# What squares of pair operators can't prove: 6 electrons in 6 orbitals of formaldonitrone

Formaldonitrone (CH₃NO, SMILES C=[NH+][O-]). Bond lengths in Å: C–N 1.29; N–O 1.24; C–H4 1.08; C–H5 1.07. We keep 6 electrons in 6 localized RHF/6-31G* orbitals, and freeze the other 18. Filled in the mean field: 1 = σ(C–H5), 2 = σ(C–H4), 3 = π(C–N). Empty: 4 = π*(C–N–O), 5 = σ*(C–H5), 6 = σ*(C–H4). Only the repulsion integrals that round to at least 10 millihartree in size are kept, and the mean field of the others is included in h.

H = Σ h_pq E_pq + ½ Σ (pq|rs) (E_pq E_rs − δ_qr E_ps), where E_pq = a†_p↑ a_q↑ + a†_p↓ a_q↓. It is defined by these rounded integrals, in millihartree, with h_pq = h_qp and (pq|rs) = (qp|rs) = (rs|pq). Any others are zero.
h11 = −2975, h22 = −2958, h33 = −2497, h44 = −2125, h55 = −2047, h66 = −2025, h12 = −135, h15 = −319, h16 = −27, h25 = −26, h26 = −329, h34 = −287, h56 = −28
(11|11) = 709, (11|22) = 401, (11|33) = 375, (11|44) = 381, (11|55) = 651, (11|66) = 407, (22|22) = 710, (22|33) = 373, (22|44) = 386, (22|55) = 411, (22|66) = 650, (33|33) = 512, (33|44) = 485, (33|55) = 371, (33|66) = 368, (44|44) = 494, (44|55) = 377, (44|66) = 379, (55|55) = 651, (55|66) = 413, (66|66) = 650
(12|12) = 13, (13|13) = 17, (14|14) = 24, (15|15) = 156, (16|16) = 20, (23|23) = 16, (24|24) = 24, (25|25) = 20, (26|26) = 156, (34|34) = 140, (35|35) = 11, (36|36) = 10, (45|45) = 16, (46|46) = 16, (56|56) = 20
(11|12) = 13, (11|25) = 30, (11|26) = 97, (11|34) = 92, (22|12) = 14, (22|15) = 97, (22|16) = 31, (22|26) = 11, (22|34) = 95, (33|15) = 75, (33|16) = −11, (33|25) = −11, (33|26) = 74, (33|34) = −49, (33|56) = −23, (44|15) = 81, (44|26) = 79, (44|34) = −37, (44|56) = −16, (55|15) = −10, (55|25) = 23, (55|26) = 101, (55|34) = 88, (66|15) = 99, (66|16) = 23, (66|26) = −14, (66|34) = 88
(12|15) = 12, (12|16) = 13, (12|25) = 13, (12|26) = 12, (12|34) = 11, (12|56) = 12, (13|14) = 19, (13|24) = 10, (13|35) = 12, (13|45) = 14, (14|23) = 10, (14|24) = 13, (14|35) = 13, (14|45) = 17, (15|26) = 40, (15|34) = 30, (15|56) = −10, (16|25) = 11, (16|56) = 16, (23|24) = 19, (23|36) = 11, (23|46) = 14, (24|36) = 13, (24|46) = 17, (25|56) = 16, (26|34) = 30, (26|56) = −10, (35|45) = 13, (36|46) = 12

Proved bounds are rounded outwards, and gaps and percentages come from the printed numbers. Means, estimates and other approximate numbers below are rounded one at a time, so a list of them can miss its exact total in the last digit, and one that shows as zero may just be small.

A lower bound L on the lowest energy E of 6 electrons is proved by writing H − L as a sum of squares |A|² = A†A, plus terms that vanish for 6 electrons. Suppose that each A is a linear combination of annihilators and products of two annihilators, or is the adjoint of one. These are the D and Q conditions on the two-electron density matrix. How high can L be? It can't exceed the mean of H under any linear rule for taking means that gives 1 the mean 1, those vanishing terms the mean 0, and each such square a nonnegative mean, even if no state has those means. The aim is to build such a rule by hand, with as low an energy as possible, and then to find a square of another type that rules it out.

## How pairs couple

The mean-field determinant Φ = |222000⟩ has the energy −2·2975 − 2·2958 − 2·2497 + 709 + 710 + 512 + 4·401 + 4·375 + 4·373 − 2·13 − 2·17 − 2·16 = −10425. Let P_pp = a_p↓ a_p↑ and P_pq = a_q↓ a_p↑ + a_p↓ a_q↑ remove singlet pairs, and let R_pq = (√2 a_q↑ a_p↑, a_q↓ a_p↑ + a_q↑ a_p↓, √2 a_q↓ a_p↓) remove a triplet pair. Write P12 for P_pq with p = 1 and q = 2, and so on. Each of these operators with p ≠ q is √2 times a normalized one.

H moves a normalized pair from the filled orbitals i, j to the empty orbitals a, b with the amplitude (ia|jb) + (ib|ja) for a singlet and (ia|jb) − (ib|ja) for a triplet, except that each doubly occupied orbital brings a factor 1/√2. Where that factor occurs once, we use 0.7, which keeps the numbers rational and just shrinks that excitation by 1%.

| singlet from | to 44 | to 45 | to 46 | to 55 | to 56 | to 66 |
| --- | --- | --- | --- | --- | --- | --- |
| 11 | 24 | 0 | 0 | 156 | 0 | 20 |
| 12 | 18.2 | 0 | 0 | 0 | 51 | 0 |
| 13 | 0 | 43 | 0 | 0 | 0 | 0 |
| 22 | 24 | 0 | 0 | 20 | 0 | 156 |
| 23 | 0 | 0 | 43 | 0 | 0 | 0 |
| 33 | 140 | 0 | 0 | 11 | 0 | 10 |

| triplet from | to 45 | to 46 | to 56 |
| --- | --- | --- | --- |
| 12 | 0 | 0 | 29 |
| 13 | −17 | 0 | 0 |
| 23 | 0 | −17 | 0 |

## A density matrix that no state has

In a real state, each excitation with the amplitude t has to be paid for with a probability t² of being excited. But pair operators can't tell whether several excitations share the same probability. Choose some filled orbitals and as many empty ones, and let Ω be Φ with all the electrons of the first moved into the second. Match the pairs in the first set one-to-one with those in the second, singlets with singlets and triplets with triplets, and let χ be the sum of those pair excitations of Φ, each with the sign that lowers the energy. Then take means with
ρ = (|Φ⟩⟨Φ| + t |χ⟩⟨Φ| + t |Φ⟩⟨χ| + t² |Ω⟩⟨Ω|)/(1 + t²).
With two or more orbitals in each set, this isn't a positive operator. But if A removes two electrons, with the vectors of coefficients x on the chosen filled pairs and y on the chosen empty ones, then |AΦ| ≥ |x|, |AΩ| ≥ |y| and |⟨Aχ|AΦ⟩| ≤ |x||y|. So the mean of |A|² is at least (|x| − t|y|)²/(1 + t²) ≥ 0. The same holds if A adds two, with x and y exchanged, and operators that add or remove one electron don't see χ at all. With v = −⟨χ|H|Φ⟩, which is the sum of the sizes of the matched amplitudes with each triplet counted three times, and Δ for the energy of Ω above Φ, the mean of H lies (2tv − t²Δ)/(1 + t²) below that in Φ. The best t makes this √(Δ²/4 + v²) − Δ/2. Of the choices that empty just one orbital, the table has only the main ones.

| emptied | filled | v for the best matching | Δ | lowering |
| --- | --- | --- | --- | --- |
| 1 | 5 | 156 | 1820 | 13.3 |
| 2 | 6 | 156 | 1808 | 13.4 |
| 3 | 4 | 140 | 772 | 24.6 |
| 12 | 45 | 156 + 24 = 180 | 3342 | 9.7 |
| 12 | 46 | 24 + 156 = 180 | 3383 | 9.6 |
| 12 | 56 | 156 + 51 + 156 + 3·29 = 450 | 3626 | 55.0 |
| 13 | 45 | 156 + 43 + 140 + 3·17 = 390 | 2596 | 57.3 |
| 13 | 46 | 20 + 140 = 160 | 3331 | 7.7 |
| 13 | 56 | 156 + 10 = 166 | 3880 | 7.1 |
| 23 | 45 | 20 + 140 = 160 | 3229 | 7.9 |
| 23 | 46 | 156 + 43 + 140 + 3·17 = 390 | 2576 | 57.8 |
| 23 | 56 | 156 + 11 = 167 | 3833 | 7.3 |
| 123 | 456 | 156 + 51 + 43 + 156 + 43 + 140 + 3·29 + 3·17 + 3·17 = 778 | 4398 | 133.6 |

The best choice has Ω = |000222⟩ and
χ = (−P55†P11 − 0.5 P56†P12 − 0.5 P45†P13 − P66†P22 − 0.5 P46†P23 − P44†P33 − 0.5 R56†·R12 + 0.5 R45†·R13 + 0.5 R46†·R23) Φ.
The best t is the unrounded lowering divided by v, so take t = 0.17. The mean of H is then −10425 − 137.4178/1.0289 ≤ −10558.5, and no proof from these squares can give a higher L.

For comparison, diagonalizing gives E ≈ −10482.4, and solving the semidefinite program shows that the best such proof gives L ≈ −10577.7 (both computed, not proved). So the true correlation energy is about 57.4, these squares allow 152.7, and ρ accounts for 80% of the difference.

## Looking for a square that it makes negative

The flaw in ρ is that one rare event, Ω, supports many excitations at once. An operator that undoes one electron's excitation can see that, because it meets every pair excitation that this electron is part of. So try squares of A + Σ c B, where A is E_ia, or the spin vector S_ia = ½ a_i† σ a_a with σ the Pauli matrices, and each B is an excitation E_bj or S_bj. Here i and j are among the orbitals that Ω empties, and a and b among those that it fills. Leaving out the factor 1/(1 + t²), the mean of |E_ia|² is 2t², from Ω, that of |E_bj|² is 2, from Φ, and that of E_ia†E_bj is t m, where m = ⟨χ|E_ai E_bj|Φ⟩. Different B have no cross terms. The best coefficients are therefore c = −t m/2, and leave (2 − Σ m²/2) t². For spin vectors, with m = ⟨χ|S_ai·S_bj|Φ⟩, each 2 becomes 1.5.

| A | m | lowest mean, divided by t² |
| --- | --- | --- |
| E15 | −2 with E51, −4 with E62, −4 with E43 | −16.00 |
| E26 | −4 with E51, −2 with E62, −4 with E43 | −16.00 |
| E34 | −4 with E51, −4 with E62, −2 with E43 | −16.00 |

The lowest mean is exactly zero for the other choices of A, which are E14, E16, E24, E25, E35, E36, S14, S15, S16, S24, S25, S26, S34, S35 and S36.

So ρ fails the G condition. Take the square |E15 + 0.17 E51 + 0.34 E62 + 0.34 E43|². Its values in Φ, between Φ and χ, and in Ω are 0.5202, −3.06 and 2, so its mean is
(0.5202 − 6.12 t + 2 t²)/(1 + t²) ≈ −0.45.
A square can't have a negative mean in any state, so no state, pure or mixed, has the one- and two-electron density matrices of ρ.

## What such squares add to the proof

A square can raise L only if it is negative under every rule that reaches L, and it stays useful in a tight proof only if it is nearly zero in the true ground state. These can pull apart, so beside each of the most negative ones, up to five in all, try the same operators with the coefficients that make it smallest in the ground state. The last column is the rise in the best L when that one square is allowed too (computed, not proved).

| operator to square | mean with ρ | mean in the ground state | rise in L |
| --- | --- | --- | --- |
| E15 + 0.17 E51 + 0.34 E62 + 0.34 E43 | −0.449 | 0.410 | 7.4 |
| E15 + 0.08 E51 + 0.03 E62 + 0.02 E43 | −0.048 | 0.000 | 20.2 |
| E26 + 0.34 E51 + 0.17 E62 + 0.34 E43 | −0.449 | 0.410 | 7.3 |
| E26 + 0.03 E51 + 0.09 E62 + 0.02 E43 | −0.051 | 0.000 | 21.0 |
| E34 + 0.34 E51 + 0.34 E62 + 0.17 E43 | −0.449 | 0.408 | 2.5 |
| E34 + 0.02 E51 + 0.02 E62 + 0.17 E43 | −0.051 | 0.000 | 19.2 |

## Result

It is proved that squares of pair operators alone can't give a bound above −10558.5 for this Hamiltonian, which is about 76 millihartree below the computed E. With all the squares in the last table they would give about −10527.4, and with every square of a one-electron operator (the full G condition) about −10487.2.

# The same method for 6 electrons in 6 orbitals of formaldonitrone with its C–H5 bond stretched to 1.65 Å

Formaldonitrone (CH₃NO, SMILES C=[NH+][O-]), with its C–H5 bond stretched from 1.07 to 1.65 Å. Bond lengths in Å: C–N 1.29; N–O 1.24; C–H4 1.08. We keep 6 electrons in 6 localized RHF/6-31G* orbitals, and freeze the other 18. Filled in the mean field: 1 = σ(C–H5), 2 = σ(C–H4), 3 = π(C–N). Empty: 4 = π*(C–N–O), 5 = σ*(C–H5), 6 = σ*(C–H4). Only the repulsion integrals that round to at least 10 millihartree in size are kept, and the mean field of the others is included in h.

H = Σ h_pq E_pq + ½ Σ (pq|rs) (E_pq E_rs − δ_qr E_ps), where E_pq = a†_p↑ a_q↑ + a†_p↓ a_q↓. It is defined by these rounded integrals, in millihartree, with h_pq = h_qp and (pq|rs) = (qp|rs) = (rs|pq). Any others are zero.
h11 = −2420, h22 = −2906, h33 = −2424, h44 = −2047, h55 = −2084, h66 = −1929, h12 = −108, h15 = −399, h16 = −9, h25 = −27, h26 = −295, h34 = −253, h56 = −20
(11|11) = 537, (11|22) = 356, (11|33) = 329, (11|44) = 332, (11|55) = 531, (11|66) = 350, (22|22) = 713, (22|33) = 375, (22|44) = 391, (22|55) = 373, (22|66) = 650, (33|33) = 516, (33|44) = 487, (33|55) = 339, (33|66) = 366, (44|44) = 495, (44|55) = 344, (44|66) = 378, (55|55) = 563, (55|66) = 366, (66|66) = 651
(12|12) = 16, (13|13) = 12, (14|14) = 17, (15|15) = 165, (16|16) = 18, (23|23) = 19, (24|24) = 28, (25|25) = 21, (26|26) = 153, (34|34) = 141, (35|35) = 10, (36|36) = 11, (45|45) = 15, (46|46) = 17, (56|56) = 19
(11|12) = 28, (11|15) = 11, (11|16) = −14, (11|25) = 29, (11|26) = 71, (11|34) = 70, (22|15) = 114, (22|16) = 35, (22|25) = −20, (22|26) = 21, (22|34) = 99, (33|15) = 93, (33|16) = −13, (33|26) = 72, (33|34) = −49, (33|56) = −26, (44|15) = 98, (44|26) = 78, (44|34) = −36, (44|56) = −20, (55|12) = 22, (55|16) = −15, (55|25) = 24, (55|26) = 83, (55|34) = 72, (66|12) = −11, (66|15) = 113, (66|16) = 31, (66|25) = −19, (66|26) = −14, (66|34) = 89
(12|15) = 12, (12|25) = 17, (12|26) = 21, (12|34) = 11, (13|14) = 14, (13|35) = 10, (13|45) = 12, (14|24) = 12, (14|35) = 11, (14|45) = 15, (15|26) = 41, (15|34) = 34, (15|56) = −14, (16|26) = −17, (16|56) = 15, (23|24) = 22, (23|36) = 12, (23|46) = 15, (24|36) = 15, (24|45) = 10, (24|46) = 19, (25|26) = 10, (25|56) = 13, (26|34) = 32, (26|56) = −15, (35|45) = 11, (36|46) = 13

A lower bound L on the lowest energy E of 6 electrons is proved by writing H − L as a sum of squares |A|² = A†A, plus terms that vanish for 6 electrons. Suppose that each A is a linear combination of annihilators and products of two annihilators, or is the adjoint of one.

## How pairs couple

The mean-field determinant Φ = |222000⟩ has the energy −2·2420 − 2·2906 − 2·2424 + 537 + 713 + 516 + 4·356 + 4·329 + 4·375 − 2·16 − 2·12 − 2·19 = −9588.

| singlet from | to 44 | to 45 | to 46 | to 55 | to 56 | to 66 |
| --- | --- | --- | --- | --- | --- | --- |
| 11 | 17 | 0 | 0 | 165 | 0 | 18 |
| 12 | 16.8 | 0 | 0 | 0 | 41 | −23.8 |
| 13 | 0 | 45 | 0 | 0 | 0 | 0 |
| 22 | 28 | 0 | 0 | 21 | 14 | 153 |
| 23 | 0 | 0 | 47 | 0 | 0 | 0 |
| 33 | 141 | 0 | 0 | 10 | 0 | 11 |

| triplet from | to 45 | to 46 | to 56 |
| --- | --- | --- | --- |
| 12 | 0 | 0 | 41 |
| 13 | −23 | 0 | 0 |
| 23 | 0 | −17 | 0 |

## A density matrix that no state has

Of the choices that empty just one orbital, the table has only the main ones.

| emptied | filled | v for the best matching | Δ | lowering |
| --- | --- | --- | --- | --- |
| 1 | 5 | 165 | 800 | 32.7 |
| 2 | 6 | 153 | 1844 | 12.6 |
| 3 | 4 | 141 | 781 | 24.7 |
| 12 | 45 | 165 + 28 = 193 | 2400 | 15.4 |
| 12 | 46 | 17 + 153 = 170 | 3036 | 9.5 |
| 12 | 56 | 165 + 41 + 153 + 3·41 = 482 | 2648 | 85.0 |
| 13 | 45 | 165 + 45 + 141 + 3·23 = 420 | 1589 | 104.2 |
| 13 | 46 | 18 + 141 = 159 | 2963 | 8.5 |
| 13 | 56 | 165 + 11 = 176 | 2847 | 10.8 |
| 23 | 45 | 21 + 141 = 162 | 2515 | 10.4 |
| 23 | 46 | 153 + 47 + 141 + 3·17 = 392 | 2615 | 57.5 |
| 23 | 56 | 153 + 10 = 163 | 3057 | 8.7 |
| 123 | 456 | 165 + 41 + 45 + 153 + 47 + 141 + 3·41 + 3·23 + 3·17 = 835 | 3427 | 192.6 |

The best choice has Ω = |000222⟩ and
χ = (−P55†P11 − 0.5 P56†P12 − 0.5 P45†P13 − P66†P22 − 0.5 P46†P23 − P44†P33 − 0.5 R56†·R12 + 0.5 R45†·R13 + 0.5 R46†·R23) Φ.
The best t is the unrounded lowering divided by v, so take t = 0.23. The mean of H is then −9588 − 202.8117/1.0529 ≤ −9780.6, and no proof from these squares can give a higher L.

For comparison, diagonalizing gives E ≈ −9666.7, and solving the semidefinite program shows that the best such proof gives L ≈ −9799.2 (both computed, not proved). So the true correlation energy is about 78.7, these squares allow 211.2, and ρ accounts for 86% of the difference.

## Looking for a square that it makes negative

| A | m | lowest mean, divided by t² |
| --- | --- | --- |
| E15 | −2 with E51, −4 with E62, −4 with E43 | −16.00 |
| E26 | −4 with E51, −2 with E62, −4 with E43 | −16.00 |
| E34 | −4 with E51, −4 with E62, −2 with E43 | −16.00 |

The lowest mean is exactly zero for the other choices of A, which are E14, E16, E24, E25, E35, E36, S14, S15, S16, S24, S25, S26, S34, S35 and S36.

So ρ fails the G condition. Take the square |E15 + 0.23 E51 + 0.46 E62 + 0.46 E43|². Its values in Φ, between Φ and χ, and in Ω are 0.9522, −4.14 and 2, so its mean is
(0.9522 − 8.28 t + 2 t²)/(1 + t²) ≈ −0.80.
A square can't have a negative mean in any state, so no state, pure or mixed, has the one- and two-electron density matrices of ρ.

## What such squares add to the proof

The last column is the rise in the best L when that one square is allowed too (computed, not proved).

| operator to square | mean with ρ | mean in the ground state | rise in L |
| --- | --- | --- | --- |
| E15 + 0.23 E51 + 0.46 E62 + 0.46 E43 | −0.804 | 0.732 | 17.8 |
| E15 + 0.2 E51 + 0.03 E62 + 0.03 E43 | −0.100 | 0.001 | 9.6 |
| E26 + 0.46 E51 + 0.23 E62 + 0.46 E43 | −0.804 | 0.779 | 11.3 |
| E26 + 0.03 E51 + 0.08 E62 + 0.02 E43 | −0.042 | 0.001 | 9.0 |
| E34 + 0.46 E51 + 0.46 E62 + 0.23 E43 | −0.804 | 0.753 | 7.3 |
| E34 + 0.03 E51 + 0.02 E62 + 0.17 E43 | −0.078 | 0.001 | 19.2 |

## Result

It is proved that squares of pair operators alone can't give a bound above −9780.6 for this Hamiltonian, which is about 114 millihartree below the computed E. With all the squares in the last table they would give about −9748.9, and with every square of a one-electron operator (the full G condition) about −9672.6.

# The same method for 6 electrons in 6 orbitals of formaldonitrone with its C–H5 bond stretched to 2.35 Å

Formaldonitrone (CH₃NO, SMILES C=[NH+][O-]), with its C–H5 bond stretched from 1.07 to 2.35 Å. Bond lengths in Å: C–N 1.29; N–O 1.24; C–H4 1.08. We keep 6 electrons in 6 localized RHF/6-31G* orbitals, and freeze the other 18. Filled in the mean field: 1 = σ(C–H5), 2 = σ(C–H4), 3 = π(C–N). Empty: 4 = π*(C–N–O), 5 = σ*(C–H5), 6 = σ*(C–H4). Only the repulsion integrals that round to at least 10 millihartree in size are kept, and the mean field of the others is included in h.

H = Σ h_pq E_pq + ½ Σ (pq|rs) (E_pq E_rs − δ_qr E_ps), where E_pq = a†_p↑ a_q↑ + a†_p↓ a_q↓. It is defined by these rounded integrals, in millihartree, with h_pq = h_qp and (pq|rs) = (qp|rs) = (rs|pq). Any others are zero.
h11 = −2065, h22 = −2860, h33 = −2379, h44 = −1990, h55 = −1985, h66 = −1862, h12 = −35, h15 = −466, h16 = −14, h25 = −25, h26 = −266, h34 = −234, h56 = −9
(11|11) = 432, (11|22) = 327, (11|33) = 293, (11|44) = 294, (11|55) = 446, (11|66) = 313, (22|22) = 705, (22|33) = 377, (22|44) = 394, (22|55) = 347, (22|66) = 644, (33|33) = 518, (33|44) = 488, (33|55) = 314, (33|66) = 363, (44|44) = 495, (44|55) = 317, (44|66) = 375, (55|55) = 486, (55|66) = 333, (66|66) = 649
(12|12) = 24, (14|14) = 12, (15|15) = 176, (16|16) = 20, (23|23) = 21, (24|24) = 32, (25|25) = 23, (26|26) = 149, (34|34) = 142, (36|36) = 11, (45|45) = 13, (46|46) = 17, (56|56) = 18
(11|12) = 28, (11|16) = −16, (11|25) = 24, (11|26) = 53, (11|34) = 56, (22|12) = −30, (22|15) = 134, (22|16) = 40, (22|25) = −24, (22|26) = 31, (22|34) = 103, (22|56) = −10, (33|15) = 110, (33|16) = −12, (33|26) = 71, (33|34) = −49, (33|56) = −31, (44|15) = 114, (44|26) = 77, (44|34) = −35, (44|56) = −25, (55|12) = 26, (55|16) = −20, (55|25) = 22, (55|26) = 70, (55|34) = 60, (66|12) = −34, (66|15) = 127, (66|16) = 40, (66|25) = −23, (66|26) = −15, (66|34) = 89, (66|56) = −12
(12|25) = 22, (12|26) = 26, (13|14) = 10, (13|45) = 10, (14|24) = 11, (14|45) = 12, (15|26) = 41, (15|34) = 36, (15|56) = −22, (16|26) = −25, (16|56) = 13, (23|24) = 25, (23|36) = 13, (23|46) = 16, (24|36) = 15, (24|46) = 20, (25|26) = 12, (25|56) = 11, (26|34) = 33, (26|56) = −17, (35|45) = 10, (36|46) = 13

A lower bound L on the lowest energy E of 6 electrons is proved by writing H − L as a sum of squares |A|² = A†A, plus terms that vanish for 6 electrons. Suppose that each A is a linear combination of annihilators and products of two annihilators, or is the adjoint of one.

## How pairs couple

The mean-field determinant Φ = |222000⟩ has the energy −2·2065 − 2·2860 − 2·2379 + 432 + 705 + 518 + 4·327 + 4·293 + 4·377 − 2·24 − 2·21 = −9055.

| singlet from | to 44 | to 45 | to 46 | to 55 | to 56 | to 66 |
| --- | --- | --- | --- | --- | --- | --- |
| 11 | 12 | 0 | 0 | 176 | 0 | 20 |
| 12 | 15.4 | 0 | 0 | 0 | 41 | −35 |
| 13 | 0 | 36 | 0 | 0 | 0 | 0 |
| 22 | 32 | 0 | 0 | 23 | 16.8 | 149 |
| 23 | 0 | 0 | 48 | 0 | 0 | 0 |
| 33 | 142 | 0 | 0 | 0 | 0 | 11 |

| triplet from | to 45 | to 46 | to 56 |
| --- | --- | --- | --- |
| 12 | 0 | 0 | 41 |
| 13 | −36 | 0 | 0 |
| 23 | 0 | −18 | 0 |

## A density matrix that no state has

Of the choices that empty just one orbital, the table has only the main ones.

| emptied | filled | v for the best matching | Δ | lowering |
| --- | --- | --- | --- | --- |
| 1 | 5 | 176 | 380 | 69.0 |
| 3 | 4 | 142 | 781 | 25.0 |
| 12 | 45 | 176 + 32 = 208 | 2012 | 21.3 |
| 12 | 46 | 15.4 + 149 = 164.4 | 2819 | 9.6 |
| 12 | 56 | 176 + 41 + 149 + 3·41 = 489 | 2238 | 102.2 |
| 13 | 45 | 176 + 36 + 142 + 3·36 = 462 | 1167 | 160.8 |
| 13 | 46 | 20 + 142 = 162 | 2736 | 9.6 |
| 13 | 56 | 176 + 11 = 187 | 2397 | 14.5 |
| 23 | 45 | 23 + 142 = 165 | 2214 | 12.2 |
| 23 | 46 | 149 + 48 + 142 + 3·18 = 393 | 2627 | 57.5 |
| 23 | 56 | 149 | 2738 | 8.1 |
| 123 | 456 | 176 + 41 + 36 + 149 + 48 + 142 + 3·41 + 3·36 + 3·18 = 877 | 3015 | 236.5 |

The best choice has Ω = |000222⟩ and
χ = (−P55†P11 − 0.5 P56†P12 − 0.5 P45†P13 − P66†P22 − 0.5 P46†P23 − P44†P33 − 0.5 R56†·R12 + 0.5 R45†·R13 + 0.5 R46†·R23) Φ.
The best t is the unrounded lowering divided by v, so take t = 0.27. The mean of H is then −9055 − 253.7865/1.0729 ≤ −9291.5, and no proof from these squares can give a higher L.

For comparison, diagonalizing gives E ≈ −9171.1, and solving the semidefinite program shows that the best such proof gives L ≈ −9337.6 (both computed, not proved). So the true correlation energy is about 116.1, these squares allow 282.6, and ρ accounts for 72% of the difference.

## Looking for a square that it makes negative

| A | m | lowest mean, divided by t² |
| --- | --- | --- |
| E15 | −2 with E51, −4 with E62, −4 with E43 | −16.00 |
| E26 | −4 with E51, −2 with E62, −4 with E43 | −16.00 |
| E34 | −4 with E51, −4 with E62, −2 with E43 | −16.00 |

The lowest mean is exactly zero for the other choices of A, which are E14, E16, E24, E25, E35, E36, S14, S15, S16, S24, S25, S26, S34, S35 and S36.

So ρ fails the G condition. Take the square |E15 + 0.27 E51 + 0.54 E62 + 0.54 E43|². Its values in Φ, between Φ and χ, and in Ω are 1.3122, −4.86 and 2, so its mean is
(1.3122 − 9.72 t + 2 t²)/(1 + t²) ≈ −1.1.
A square can't have a negative mean in any state, so no state, pure or mixed, has the one- and two-electron density matrices of ρ.

## What such squares add to the proof

The last column is the rise in the best L when that one square is allowed too (computed, not proved).

| operator to square | mean with ρ | mean in the ground state | rise in L |
| --- | --- | --- | --- |
| E15 + 0.27 E51 + 0.54 E62 + 0.54 E43 | −1.087 | 1.072 | 14.1 |
| E15 + 0.4 E51 + 0.02 E62 + 0.03 E43 | −0.067 | 0.006 | 0.0 |
| E26 + 0.54 E51 + 0.27 E62 + 0.54 E43 | −1.087 | 1.073 | 14.0 |
| E26 + 0.03 E51 + 0.08 E62 + 0.02 E43 | −0.031 | 0.001 | 0.0 |
| E34 + 0.54 E51 + 0.54 E62 + 0.27 E43 | −1.087 | 0.998 | 21.1 |
| E34 + 0.04 E51 + 0.02 E62 + 0.17 E43 | −0.098 | 0.001 | 2.8 |

## Result

It is proved that squares of pair operators alone can't give a bound above −9291.5 for this Hamiltonian, which is about 120 millihartree below the computed E. With all the squares in the last table they would give about −9304.1, and with every square of a one-electron operator (the full G condition) about −9177.1.